Delsarte–Yudin and Cohn–Woo three-point bounds for 48 particles on the sphere S⁵ with the logarithmic repulsion −ln r

N = 48 classical particles lie on the unit sphere in ℝ⁶, and r is the chord between two. The energy E sums −ln r over all 1128 pairs, and E₀ is its minimum.

Bounds are rounded outwards (lower ones down, upper ones up). The percentages that pairs and triples leave or close come from the printed bounds.

With t = x·y = 1 − r²/2, a pair has f(t) = −½ ln(2 − 2t). The zonal polynomials of S⁵ are P₁ = t, P₂ = (6t² − 1)/5, P₃ = (8t³ − 3t)/5, P₄ = (80t⁴ − 48t² + 3)/35, P₅ = (24t⁵ − 20t³ + 3t)/7, P₆ = (112t⁶ − 120t⁴ + 30t² − 1)/21, … By the addition theorem, each structure factor S_k = 1 + (1/24) Σ_pairs P_k(t) is a sum of squares. For h = Σ c_k P_k,
E = 1152 c₀ − 24 h(1) + Σ_pairs (f − h) + 24 Σ_(k≥1) c_k S_k,
so E₀ ≥ 1152 c₀ − 24 h(1) if h ≤ f and c₁, c₂, … ≥ 0.

Where should h touch f? The uniform moments are ⟨t^j⟩ = 0, 1/6, 0, 1/16, 0, 1/32, … If S₁ to S_m vanished, a particle's 47 partners would have Σ t^j = 48⟨t^j⟩ − 1 = −1, 7, −1, 2, −1, 1/2, … up to j = m. Rule m, the Gauss or Radau quadrature for these sums, puts w partners at each root t of a polynomial. As f's derivatives are nonnegative, its Hermite interpolant there is an h ≤ f. Each has c_k ≥ 0, and proves E₀ ≥ 24 Σ w f. The last column is the rule's own 1 + Σ w P_(m+1)(t), which no real configuration can make negative. All entries are calculated from the unrounded t and w.
m | polynomial | t (w) | f(t) | lower bound | S_(m+1)
1 | 47t + 1 | −0.021 (47) | −0.3571 | −402.9 | −8.4
2 | (t + 1)(23t − 3) | −1 (6.31), 3/23 (40.69) | −0.6931, −0.2767 | −375.2 | −8.3
3 | 41t² + 5t − 6 | −0.448 (21.09), 0.326 (25.91) | −0.5318, −0.1490 | −361.85 | −2.0
4 | (t + 1)(24t² − t − 3) | −1 (1.27), −1/3 (23.82), 3/8 (21.9) | −0.6931, −0.4904, −0.1116 | −360.227 | −0.71
5 | 56t³ + 40t² − 11t − 5 | −0.821 (3.06), −0.281 (23.23), 0.387 (20.72) | −0.6463, −0.4703, −0.1015 | −360.003 | 2.8
At m = 6, the rule has a root outside (−1, 1). Rule 5 has S₇ = 2.2, S₈ = −0.53, S₉ = 0.61, S₁₀ = 1.4, S₁₁ = 1.1. Imposing S_k ≥ 0 up to k = 20 gives −359.994.

For an explicit h of degree 5, round the nodes to −0.8, −0.8, −0.3, −0.3, 0.4, 0.4 (doubled where h is tangent). Calculated unrounded and shown to 6 decimals, f's divided differences are
order 0: −0.640467, −0.640467, −0.477756, −0.477756, −0.091161, −0.091161
order 1: 0.277778, 0.325422, 0.384615, 0.552278, 0.833333
order 2: 0.095289, 0.118386, 0.239519, 0.401507
order 3: 0.046193, 0.100944, 0.231412
order 4: 0.045625, 0.108723
order 5: 0.052581
h = −0.640467 + 0.277778(t + 0.8) + 0.095289(t + 0.8)² + 0.046193(t + 0.8)²(t + 0.3) + 0.045625(t + 0.8)²(t + 0.3)² + 0.052581(t + 0.8)²(t + 0.3)²(t − 0.4)
= −0.346974 + 0.497991t + 0.252382t² + 0.18916t³ + 0.140272t⁴ + 0.052581t⁵
= −0.296143 + 0.578785 P₁ + 0.280454 P₂ + 0.145611 P₃ + 0.061369 P₄ + 0.015336 P₅.
Here f − h = (t + 0.8)²(t + 0.3)²(t − 0.4)² f⁽⁶⁾(ξ)/720 ≥ 0, h(1) = 0.785412 and E₀ ≥ −360.01.

Could real particles follow rule 5? Call its shells A, B, C. The polynomials ℓ_a = Σ ℓ_ak P_k that are 1 on shell a and 0 on the others are 0.0887 − 0.1635 P₁ + 1.2759 P₂, 0.4195 − 1.201 P₁ − 2.308 P₂, 0.4918 + 1.3645 P₁ + 1.0321 P₂. Sums of their products would be uniform averages, so a pair in shell c, at t, would carry 48 Σ ℓ_ak ℓ_bk P_k(t)/n_k − ℓ_a(1)δ_bc − ℓ_b(1)δ_ac triangles with the other sides a and b, where n_k = 1, 6, 20 counts harmonics. The table uses the unrounded t and ℓ, and takes each triangle on one of its sides.
ab on c | Gram determinant | count
AA on A | −2.13 | 0.179
AB on A | −0.806 | −0.719
AC on A | 0.024 | 2.596
BB on A | 0.039 | 6.758
BC on A | 0.276 | 17.186
CC on A | −0.221 | 0.938
BB on B | 0.719 | 10.039
BC on B | 0.753 | 11.297
CC on B | 0.537 | 7.16
CC on C | 0.666 | 11.554
The count is negative for AB on A. The count is positive, although a negative determinant forbids the triangle, for AA on A and CC on A.

For three distinct particles x, y, z let u = x·y, v = x·z, p = y·z − uv and q = (1 − u²)(1 − v²). The zonal polynomials of the azimuths about x become Q₀ = 1, Q₁ = p, Q₂ = (5p² − q)/4, Q₃ = (7p³ − 3pq)/4, Q₄ = (21p⁴ − 14p²q + q²)/8, Q₅ = (33p⁵ − 30p³q + 5pq²)/8, … Averaged over triples, M_k[i, j] = 46⟨u^i v^j Q_k⟩ + ⟨u^(i+j) (1 − u²)^k⟩ is positive semidefinite, by the same addition theorem, and the Gram determinant requires q ≥ p². A semidefinite program adds this up to total degree D, and interval arithmetic verifies its bound.
D | moments | nearest shells t (w) with w > 0.06, uncertified | lower bound | seconds
10 | 66 | −1 (0.4), −0.91 (0.9), −0.47 (10), −0.19 (15.7), 0.39 (20) | −359.947 | 1.3
12 | 101 | …, −0.47 (9.8), −0.21 (14.7), 0.12 (2.1), 0.39 (18.8), 0.53 (0.4) | −359.9077 | 0.98
14 | 146 | …, −0.52 (4.4), −0.36 (12), −0.11 (9.3), 0.3 (4), 0.41 (16.1) | −359.8947 | 7.5
16 | 203 | …, −0.41 (15.2), −0.23 (3.8), −0.01 (7.8), 0.39 (14.8), 0.45 (4) | −359.8728 | 40

The best of 1000 numerical descents has, numerically, the same distances around every particle. Its pairs lie at t = −1 (×24), −0.496 (×48), −0.473 (×48), −0.408 (×192), −0.287 (×192), −0.178 (×48), −0.054 (×24), 0.054 (×24), 0.178 (×48), 0.287 (×192), 0.408 (×192), 0.473 (×48), 0.496 (×48), where f = −0.6931, −0.5479, −0.5403, −0.5178, −0.4728, −0.4287, −0.3727, −0.3190, −0.2483, −0.1774, −0.08405, −0.02613, −0.004288 (at the unrounded t). Its verified energy gives −359.8728 ≤ E₀ ≤ −359.8084. Random positions average −329.00, so the correlation energy (the amount that the upper bound saves) is 30.81. Pairs alone leave 0.60% of the correlation energy. Triples close 25.3% of that at D = 10, 46.5% at D = 12, 53.5% at D = 14 and 65.3% at D = 16, leaving 0.21%.

At D = 12 the gain over pairs (uncertified) falls to 90% without M₀, 39% without M₁, 46% without M₂ and 71% without M₃. It stays above 95% without any one of q ≥ p², M₄ and M₅. These tests don't cover the other constraints. At D = 16, S₁ to S₉ are 0, 0.00017, 0, 0.00067, 0.031, 3.4, 0.39, 1.3, 0.080 in the relaxed optimum (where 0 means under 10⁻⁴) and 0, 0, 0, 0.00052, 0, 3.7, 0, 1.3, 0 in the trial. On the trial, the certificate's slack comes from penalized triangles (61%), M₃ (18%), M₄ (11%), M₂ (6%) and smaller terms (4%). No pair's slack can exceed the gap, so interval bounds on it show that a ground state has every r ≥ 0.3.